Diamagnetism and the Landau bound combined

(a) A particle in the plane has H = Π² + V, where Π = p − A and ħ = 2m = 1. The field curl A is B = 8r², and V = 2r⁴ − r². Enclose its lowest energy E₀ over all angular momenta.
(b) As in (a), with V = 3r⁴ − r².
(c) As in (a), with V = 4r⁴ − r².

Bounds are rounded outwards (lower ones down, upper ones up). Gaps and percentages come from the rounded numbers as printed.

(a) As [Π₁, Π₂] = iB, Π² − B is a square. By the diamagnetic inequality also Π² ≥ div W − W² for any radial field W, with div W = W′ + W/r. Mixing them in shares θ and 1 − θ gives H ≥ U = V + θB + (1 − θ)(div W − W²).

θ = 1 has U = 2r⁴ + 7r², and so E₀ ≥ 0.

θ = 0 with W = 4r²/3 + 1/3 has
  U = 2r⁴ − r² + (−16r⁴/9 − 8r²/9 + 4r − 1/9 + 1/(3r)) = 2r⁴/9 − 17r²/9 + 4r − 1/9 + 1/(3r)
  r(U − 2) = 2r⁵/9 − 17r³/9 + 4r² − 19r/9 + 1/3 = (r − 1/3)²[(r − 2)²(2r/9 + 31/48) + (169/432)(r − 2/13)²] + (44/243)(r − 1/2)² ≥ 0
so E₀ ≥ 2.

θ = 1/2 with W = r²/4 + 11r/4 has
  U = 2r⁴ − r² + (1/2)·8r² + (1/2)(−r⁴/16 − 11r³/8 − 121r²/16 + 3r/4 + 11/2) = 63r⁴/32 − 11r³/16 − 25r²/32 + 3r/8 + 11/4
  U − 11/4 = 63r⁴/32 − 11r³/16 − 25r²/32 + 3r/8 = r(r − 1/2)²(63r/32 + 41/32) + r²/128 + 7r/128 ≥ 0
so E₀ ≥ 11/4 = 2.75.

Upper bound. Take A azimuthal, of size 2r³. Radial states see the potential 4r⁶ + 2r⁴ − r². Take ψ = (1 + 2r²)φ with φ = e^(−5r²/2), so that ψ′/φ = −10r³ − r. Averaging over the normalized φ², ⟨rⁿ⁺²⟩/⟨rⁿ⟩ = (n + 2)/10, so ⟨r²⟩ = 1/5, ⟨r⁴⟩ = 2/25, ⟨r⁶⟩ = 6/125, ⟨r⁸⟩ = 24/625 and ⟨r¹⁰⟩ = 24/625. Then
  norm = ⟨4r⁴ + 4r² + 1⟩ = 8/25 + 4/5 + 1 = 53/25
  kinetic = ⟨100r⁶ + 20r⁴ + r²⟩ = 24/5 + 8/5 + 1/5 = 33/5
  potential = ⟨16r¹⁰ + 24r⁸ + 8r⁶ − 2r⁴ − r²⟩ = 384/625 + 576/625 + 48/125 − 4/25 − 1/5 = 39/25
and E₀ ≤ (33/5 + 39/25)/(53/25) = 204/53 < 3.85.

So 2.75 ≤ E₀ ≤ 3.85, a gap of 30% of ⟨Π²⟩ (3.71). Numerically (uncertified) E₀ ≈ 3.802. On the same scale the lower bounds 0.00, 2.00 and 2.75 miss it by 102%, 49% and 28%, and the upper by 1.3%.

(b) θ = 1 has U = 3r⁴ + 7r², and so E₀ ≥ 0.

θ = 0 with W = 3r²/4 + 5r/4 has
  U = 3r⁴ − r² + (−9r⁴/16 − 15r³/8 − 25r²/16 + 9r/4 + 5/2) = 39r⁴/16 − 15r³/8 − 41r²/16 + 9r/4 + 5/2
  U − 5/2 = 39r⁴/16 − 15r³/8 − 41r²/16 + 9r/4 = r(r − 1)²(39r/16 + 2) + r(r − 1/2)² ≥ 0
so E₀ ≥ 5/2 = 2.5.

θ = 1/3 with W = 2r²/3 + 7r/3 has
  U = 3r⁴ − r² + (1/3)·8r² + (2/3)(−4r⁴/9 − 28r³/9 − 49r²/9 + 2r + 14/3) = 73r⁴/27 − 56r³/27 − 53r²/27 + 4r/3 + 28/9
  U − 23/8 = r(r − 5/6)²(73r/27 + 197/81) + (23/108)(r − 1)² + 205r/2916 + 5/216 ≥ 0
so E₀ ≥ 23/8 > 2.87.

Upper bound. Take A azimuthal, of size 2r³. Radial states see the potential 4r⁶ + 3r⁴ − r². Take ψ = (1 + 2r²)φ with φ = e^(−5r²/2), so that ψ′/φ = −10r³ − r. Averaging over the normalized φ², ⟨rⁿ⁺²⟩/⟨rⁿ⟩ = (n + 2)/10, so ⟨r²⟩ = 1/5, ⟨r⁴⟩ = 2/25, ⟨r⁶⟩ = 6/125, ⟨r⁸⟩ = 24/625 and ⟨r¹⁰⟩ = 24/625. Then
  norm = ⟨4r⁴ + 4r² + 1⟩ = 8/25 + 4/5 + 1 = 53/25
  kinetic = ⟨100r⁶ + 20r⁴ + r²⟩ = 24/5 + 8/5 + 1/5 = 33/5
  potential = ⟨16r¹⁰ + 28r⁸ + 12r⁶ − r⁴ − r²⟩ = 384/625 + 672/625 + 72/125 − 2/25 − 1/5 = 1241/625
and E₀ ≤ (33/5 + 1241/625)/(53/25) = 5366/1325 < 4.05.

So 2.87 ≤ E₀ ≤ 4.05, a gap of 32% of ⟨Π²⟩ (3.73). Numerically (uncertified) E₀ ≈ 4.021. On the same scale the lower bounds 0.00, 2.50 and 2.87 miss it by 108%, 41% and 31%, and the upper by 0.78%.

(c) θ = 1 has U = 4r⁴ + 7r², and so E₀ ≥ 0.

θ = 0 with W = 3r²/4 + 3r/2 has
  U = 4r⁴ − r² + (−9r⁴/16 − 9r³/4 − 9r²/4 + 9r/4 + 3) = 55r⁴/16 − 9r³/4 − 13r²/4 + 9r/4 + 3
  U − 23/8 = 55r⁴/16 − 9r³/4 − 13r²/4 + 9r/4 + 1/8 = (r − 5/6)²(55r²/16 + 167r/48 + 31/192) + 89r/864 + 89/6912 ≥ 0
so E₀ ≥ 23/8 = 2.875.

θ = 1/3 with W = r²/2 + 5r/2 has
  U = 4r⁴ − r² + (1/3)·8r² + (2/3)(−r⁴/4 − 5r³/2 − 25r²/4 + 3r/2 + 5) = 23r⁴/6 − 5r³/3 − 5r²/2 + r + 10/3
  U − 63/20 = 23r⁴/6 − 5r³/3 − 5r²/2 + r + 11/60 = (r − 2/3)²(23r²/6 + 31r/9 + 221/594) + (5/297)(r − 31/30)² ≥ 0
so E₀ ≥ 63/20 = 3.15.

Upper bound. Take A azimuthal, of size 2r³. Radial states see the potential 4r⁶ + 4r⁴ − r². Take ψ = (1 + 2r²)φ with φ = e^(−5r²/2), so that ψ′/φ = −10r³ − r. Averaging over the normalized φ², ⟨rⁿ⁺²⟩/⟨rⁿ⟩ = (n + 2)/10, so ⟨r²⟩ = 1/5, ⟨r⁴⟩ = 2/25, ⟨r⁶⟩ = 6/125, ⟨r⁸⟩ = 24/625 and ⟨r¹⁰⟩ = 24/625. Then
  norm = ⟨4r⁴ + 4r² + 1⟩ = 8/25 + 4/5 + 1 = 53/25
  kinetic = ⟨100r⁶ + 20r⁴ + r²⟩ = 24/5 + 8/5 + 1/5 = 33/5
  potential = ⟨16r¹⁰ + 32r⁸ + 16r⁶ − r²⟩ = 384/625 + 768/625 + 96/125 − 1/5 = 1507/625
and E₀ ≤ (33/5 + 1507/625)/(53/25) = 5632/1325 < 4.251.

So 3.150 ≤ E₀ ≤ 4.251, a gap of 29% of ⟨Π²⟩ (3.77). Numerically (uncertified) E₀ ≈ 4.2240. On the same scale the lower bounds 0.000, 2.875 and 3.150 miss it by 112%, 36% and 28%, and the upper by 0.72%.